Ground-state bootstrap of an anharmonic well in a magnetic field

A spinless particle of unit mass and charge moves in ℝ², with ħ = 1, in a uniform field B = 2 across the plane. H = ½(p − A)² + V, with A = ½B(−y, x) and
  V = 0.25(x² + y²) − 0.1(x² + y²)² + 0.5x²y² + 0.25(x² + y²)³.
Bound the ground energy E₀ on both sides.

Bounds, including those on V and trial energies, are rounded outwards (lower ones down, upper ones up). Widths and growth factors come from the printed numbers, and keep two significant digits.

Expanded,
  H = 0.5p_x² + 0.5p_y² − xp_y + yp_x + 0.25x⁶ + 0.75x⁴y² + 0.75x²y⁴ + 0.25y⁶ − 0.1x⁴ + 0.3x²y² − 0.1y⁴ + 0.75x² + 0.75y².
Means are averaged over the symmetries (x, y) → (−x, −y); y → −y with complex conjugation; (x, y) → (y, −x). The equations of motion are
  i[H, x] = p_x + y
  i[H, y] = p_y − x
  i[H, p_x] = p_y − 1.5x⁵ − 3x³y² − 1.5xy⁴ + 0.4x³ − 0.6xy² − 1.5x
  i[H, p_y] = −p_x − 1.5x⁴y − 3x²y³ − 1.5y⁵ − 0.6x²y + 0.4y³ − 1.5y
and stationarity gives
  O = xp_x: ⟨p_x²⟩ + ⟨xp_y⟩ + ⟨yp_x⟩ − 1.5⟨x⁶⟩ − 3⟨x⁴y²⟩ − 1.5⟨x²y⁴⟩ + 0.4⟨x⁴⟩ − 0.6⟨x²y²⟩ − 1.5⟨x²⟩ = 0
  O = yp_y: ⟨p_y²⟩ − ⟨xp_y⟩ − ⟨yp_x⟩ − 1.5⟨x⁴y²⟩ − 3⟨x²y⁴⟩ − 1.5⟨y⁶⟩ − 0.6⟨x²y²⟩ + 0.4⟨y⁴⟩ − 1.5⟨y²⟩ = 0
No operator lowers the ground energy, so ⟨O†[H, O]⟩ ≥ 0:
  O = x − iy: −⟨xp_y⟩ + ⟨yp_x⟩ + ⟨x²⟩ + ⟨y²⟩ + 1 ≥ 0
  O = p_x + ip_y: −⟨p_x²⟩ − ⟨p_y²⟩ + 1.5⟨x⁵p_y⟩ − 1.5⟨x⁴yp_x⟩ + 3⟨x³y²p_y⟩ − 3⟨x²y³p_x⟩ + 1.5⟨xy⁴p_y⟩ − 1.5⟨y⁵p_x⟩ − 0.4⟨x³p_y⟩ − 0.6⟨x²yp_x⟩ + 0.6⟨xy²p_y⟩ + 0.4⟨y³p_x⟩ + 1.5⟨xp_y⟩ − 1.5⟨yp_x⟩ + 4.5⟨x⁴⟩ + 9⟨x²y²⟩ + 4.5⟨y⁴⟩ − 0.3⟨x²⟩ − 0.3⟨y²⟩ + 1.5 ≥ 0
  O = p_x − ip_y: ⟨p_x²⟩ + ⟨p_y²⟩ − 1.5⟨x⁵p_y⟩ + 1.5⟨x⁴yp_x⟩ − 3⟨x³y²p_y⟩ + 3⟨x²y³p_x⟩ − 1.5⟨xy⁴p_y⟩ + 1.5⟨y⁵p_x⟩ + 0.4⟨x³p_y⟩ + 0.6⟨x²yp_x⟩ − 0.6⟨xy²p_y⟩ − 0.4⟨y³p_x⟩ − 1.5⟨xp_y⟩ + 1.5⟨yp_x⟩ + 4.5⟨x⁴⟩ + 9⟨x²y²⟩ + 4.5⟨y⁴⟩ − 0.3⟨x²⟩ − 0.3⟨y²⟩ + 1.5 ≥ 0
  O = p_x − ix: −⟨p_x²⟩ + ⟨xp_y⟩ − ⟨yp_x⟩ − 1.5⟨x⁶⟩ − 3⟨x⁴y²⟩ − 1.5⟨x²y⁴⟩ + 4.15⟨x⁴⟩ + 3.9⟨x²y²⟩ + 0.75⟨y⁴⟩ − 2.1⟨x²⟩ + 0.3⟨y²⟩ + 1.25 ≥ 0
  O = p_y − iy: −⟨p_y²⟩ + ⟨xp_y⟩ − ⟨yp_x⟩ − 1.5⟨x⁴y²⟩ − 3⟨x²y⁴⟩ − 1.5⟨y⁶⟩ + 0.75⟨x⁴⟩ + 3.9⟨x²y²⟩ + 4.15⟨y⁴⟩ + 0.3⟨x²⟩ − 2.1⟨y²⟩ + 1.25 ≥ 0
Products of x and p are Weyl-ordered.

The lowest Landau level and V ≥ −0.001, which a sum of squares proves, give E₀ ≥ 0.999. With mixed moments, H equals 1.452 + v†Gv, where the positive pivots of G's Gaussian elimination show that it is a sum of squares:
  v = (p_y, ip_x, iy³, ix²y, x³, iy, x), G = [0.5, −0.283, −0.147, −0.375, 0, −0.666, −0.5; −0.283, 0.5, 0, 0, 0.097, 0.5, 0.786; −0.147, 0, 0.25, 0.375, −0.0238, −0.05, 0.024; −0.375, 0, 0.375, 0.75, −0.06, 0.15, 0.061; 0, 0.097, −0.0238, −0.06, 0.25, 0.035, −0.05; −0.666, 0.5, −0.05, 0.15, 0.035, 1.191, 0.849; −0.5, 0.786, 0.024, 0.061, −0.05, 0.849, 1.416], pivots ≈ 0.50, 0.34, 0.19, 0.093, 0.22, 0.0023, 0.0024
So E₀ ≥ 1.452.

By themselves, squares O†O with O above weight 3 add nothing, since their leading terms can't cancel. They count in the rows that impose both ⟨O†O⟩ ≥ 0 and ⟨O†[H, O]⟩ ≥ 0. The weights are 1 for x and y and 3 for each momentum. The table has the least and greatest ⟨H⟩ that the constraints allow, for all O up to a weight, from exactly checked semidefinite duals. The width between them is relative to E₀ − min V ≈ 1.51.

constraints | free moments | lower | upper | width | seconds
squares only | 9 | 1.464 | none | — | 0.02
both, weight 3 | 11 | 1.464 | 1.81 | 0.23 | 0.06
both, weight 4 | 18 | 1.500 | 1.540 | 0.026 | 0.07
both, weight 5 | 28 | 1.51347 | 1.5153 | 0.0012 | 0.1
both, weight 6 | 37 | 1.514091 | 1.514140 | 3.2×10⁻⁵ | 0.5
both, weight 7 | 52 | 1.51410878 | 1.51410883 | 3.3×10⁻⁸ | 1

A trial state with 46 oscillator states a mode gives E₀ ≤ 1.51410880. With constraints left out at weight 5, each bound's distance from the opposite end of the best interval, [1.51410878, 1.51410880], grows by the factor in brackets:

restriction | lower | upper
momenta appear in no product | 1.501 (×21) | 1.77 (×210)
no O above weight 3 mixes variables | 1.502 (×19) | 1.575 (×51)
⟨O†[H, O]⟩ ≥ 0 only to weight 4, stationarity kept | 1.51347 (×1.0) | 1.525 (×9.1)
⟨O†O⟩ only to weight 4 | 1.503 (×17) | 1.536 (×18)

With ⟨H⟩ at most the trial state's energy, the constraints bound other means, beside uncertified values.

mean of | certified at weight 5 | an optimum with squares only
L = xp_y − yp_x | [−0.0001, 0.0011] | 0.00099
x² + y² | [0.5443, 0.5464] | 0.56
(x² + y²)² | [0.5453, 0.5475] | 0.63

The trial states (x + iy)ᵐ exp(−(x² + y²)/4v) have energies
  m = 0: 0.25/v + 1.5v − 0.3v² + 12v³ ≤ 1.543 at v = 0.26
  m = 1: 0.5/v − 1 + 3v − 0.9v² + 48v³ ≤ 2.401 at v = 0.22
At B = 0, weight 5 and a trial state put the ground energy in [1.2251, 1.2264], so the diamagnetic shift is in [0.28770, 0.28901]. In other fields, at weight 5:

B | E₀ | ⟨xp_y − yp_x⟩
1 | [1.3003, 1.3028] | [−0.0004, 0.0013]
3 | [1.8336, 1.8348] | [0.00007, 0.0019]
4 | [2.22555, 2.22617] | [0.0001, 0.0017]